The saturation field of the spin-1 Heisenberg J₂–J₃ chain

Each site n ∈ ℤ has a spin Sₙ of length 1 (ħ = 1), and

H = H₀ − h Sᶻ_total, with H₀ = Σₙ [Sₙ·Sₙ₊₂ − 2 Sₙ·Sₙ₊₃].

Bracket h_sat, the least h at which the polarized state is a ground state.

Bounds are rounded outwards (lower ones down, upper ones up), sometimes with a tiny safety margin, but values after ≈ are rounded to the nearest.

The polarized state has ⟨H₀⟩ = 1 − 2 × 1 = −1 per site. A magnon (one spin lowered by a step) of momentum k costs h + T(k), with T(k) = 2 + 2 cos 2k − 4 cos 3k.

With u = cos k, h + T = h − 16u³ + 4u² + 12u. This is h at k = 0 and h + 8 at k = π. Over all k, the largest root in h occurs at k ≈ 0.639π. Below it a magnon lowers the energy, so h_sat ≥ h₁ = (−55 + 37√37)/54 ≈ 3.14930.

For each spin let ν = s − Sᶻ and β = S⁺/√(2s). Then, summing the quadratic form over sites, H = const + β†(h + T)β + V, with

V = Σₙ [νₙνₙ₊₂ − 2 νₙνₙ₊₃ + (h + 2) νₙ(νₙ − 1)/2].

Magnons attract through νₙνₙ₊₃, so h₁ might not suffice.

From above, H is the sum of the translates of

K = (1/2) (S₁·S₃ + S₂·S₄) − 2 S₁·S₄ − h[(1/4) (Sᶻ₁ + Sᶻ₂ + Sᶻ₃ + Sᶻ₄)],

whose polarized state lies below all its states with 1, 2, 3 and 4 magnons beyond h ≈ 4.00000, 3.564, 3.082 and 2.585 respectively (no larger number needs more than the highest of these), so h_sat ≤ 4.00001. Adding to K the best terms that cancel between translates gives 3.14931.

So 3.14930 ≤ h_sat ≤ 3.14931, which is within 0.00001 of h₁. The upper bound comes from K with the best terms added, by a separate certificate that is not printed.

With coupling g on Sₙ·Sₙ₊₃, the cluster S₁…S₅ confirms each h₁ as h_sat to 0.00001:

g | h₁ | reached at
−0.5 | (46 + 13√13)/27 ≈ 3.4397 | k ≈ 0.586π
−1 | (25 + 20√10)/27 ≈ 3.2684 | k ≈ 0.617π
−3 | 3.1032 | k ≈ 0.648π
−4 | 3.0788 | k ≈ 0.652π
−6 | 3.0535 | k ≈ 0.657π